Grand potential of free fermions on a two-dimensional net with coordination 3 and 5 at T = 1

The infinite net has sites A, B, C and D in each cell (r₁,r₂). The bonds are A–B(−1,0), A–C, A–C(0,−1), B–B(0,1), B–D, B–D(0,−1), C–D, D–D(0,1) and their translates, where a bare letter means cell 0. Spinless fermions hop with the one-particle matrix h, whose elements are −1 on every bond, at zero chemical potential. With Boltzmann's constant 1, bound W = −T ln 2 − Ω, where Ω is the grand potential per site.

Bounds are rounded outwards (lower ones down, upper ones up), and the gaps between them come from the printed numbers.

Over h's eigenvalues ε, Ω = ⟨ε⟩/2 − T⟨ln 2cosh(ε/2T)⟩. So W is the mean of g(x) = ln cosh((1/2)√x) over the spectrum of x = h². As a sum of T ln(1 + x/ν²) over Matsubara frequencies ν, g has derivatives of alternating sign. The absolute entries of h map the site weights (1, 2, 1, 2) to (4, 9, 4, 9), at most 9/2 times as much, so x ≤ 81/4.

Summing the squares in a row of hᵏ gives the diagonal of h²ᵏ.
At A and C, h²: 3×1² = 3; h⁴: 3² + 8×1² = 17; h⁶: 7² + 2×5² + 7×2² + 14×1² = 141; h⁸: 17² + 2×14² + 2×13² + 2×10² + 3×8² + 2×5² + 5×4² + 4×3² + 14×2² + 8×1² = 1641.
At B and D, h²: 5×1² = 5; h⁴: 5² + 4×2² + 10×1² = 51; h⁶: 4×11² + 7² + 6² + 2×4² + 4×3² + 7×2² + 12×1² = 677; h⁸: 51² + 2×34² + 2×30² + 2×26² + 2×20² + 2×14² + 2×13² + 2×10² + 3×8² + 2×6² + 2×5² + 7×4² + 4×3² + 8×2² + 10×1² = 10299.

For k = 0, 1, …, the moments mₖ = ⟨xᵏ⟩ begin 1, 4, 34, 409, 5970, 95764, 1607647, 27649983. The means of (81/4 − x)xᵏ begin 65/4, 47, 559/2, 9249/4, 50257/2, 331574.

A Gauss, Radau or Lobatto rule replaces the spectrum by a few weighted nodes with the same moments up to order K, fixing none, one or both ends of x's range as nodes. The others are the roots of a polynomial that is orthogonal under the weight which vanishes at those ends. The rule integrates a Hermite interpolant of g, whose remainder has one sign, so rules with a node at 0 give lower bounds and the others upper bounds.
K = 1: Lobatto gives (65/81) g(0) + (16/81) g(81/4), so W ≥ 0.309.
   Gauss gives g(4), so W ≤ 0.434.
K = 2: Radau gives (9/17) g(0) + (8/17) g(17/2), so W ≥ 0.384.
   Radau gives 0.9362 g(188/65) + (288/4513) g(81/4) ≈ 0.3041 + 0.1001, so W ≤ 0.405.
K = 3: Lobatto gives 0.4122 g(0) + 0.55256 g(559/94) + 0.03526 g(81/4) ≈ 0 + 0.33697 + 0.05528, so W ≥ 0.3922.
   Gauss, from the roots of 6x² − 91x + 160, gives 0.82263 g((91 − √4441)/12) + 0.1774 g((91 + √4441)/12) ≈ 0.1932 + 0.2032, so W ≤ 0.3964.
K = 4: Radau, from the roots of 480x² − 9974x + 35699, gives 0.3396 g(0) + 0.57713 g(4.5956) + 0.0832785 g(16.1836) ≈ 0 + 0.28254 + 0.11126, so W ≥ 0.39380.
   Radau, from the roots of 37326x² − 391001x + 488888, gives 0.699949 g(1.45147) + 0.275427 g(9.02383) + 0.0246243 g(81/4) ≈ 0.11998 + 0.23611 + 0.03861, so W ≤ 0.39470.
K = 5: Lobatto, from the roots of 488888x² − 8556250x + 26830651, gives 0.3138 g(0) + 0.56928 g(4.0930) + 0.1019583 g(13.40843) + 0.0149546 g(81/4) ≈ 0 + 0.251970 + 0.118587 + 0.023447, so W ≥ 0.39400.
   Gauss, from the roots of 12123x³ − 290262x² + 1483358x − 1022831, gives 0.52737 g(0.81513) + 0.408704 g(6.06681) + 0.063923 g(17.061) ≈ 0.052003 + 0.253452 + 0.088728, so W ≤ 0.39419.

Gaps are relative to the last row's midpoint, W ≈ 0.394, and K = 9 is skipped.
K | W ≥ | W ≤ | gap/W
6 | 0.394089 | 0.394131 | 0.011%
7 | 0.3941034 | 0.3941131 | 0.0025%
8 | 0.3941076 | 0.3941100 | 0.00061%
10 | 0.39410854 | 0.39410868 | 3.6×10⁻⁵%
These rules and 20 exact moments took 0.1 s. The high-temperature series begins 1/2 − 17/96 + 409/2880 − 3383/21504 ≈ 0.3076. At K = 8, knowing only x ≤ 81/2 gives W ≤ 0.3941115, and having no ceiling W ≤ 0.3941131, which multiply the gap by 1.6 and 2.3.

Now reverse the hopping's sign on the D–D(0,1) bonds.
At A and C, h²: 3×1² = 3; h⁴: 3² + 8×1² = 17; h⁶: 7² + 2×5² + 3×2² + 14×1² = 125.
At B and D, h²: 5×1² = 5; h⁴: 5² + 10×1² = 35; h⁶: 5×7² + 6×2² + 16×1² = 285.
The moments become 1, 4, 26, 205, 1810, 17164, …, first differing at m₂. With the same K for both models, it takes K = 2 to prove that this lowers Ω, by W ≥ 0.404200 against the old bound to more digits, W ≤ 0.404198.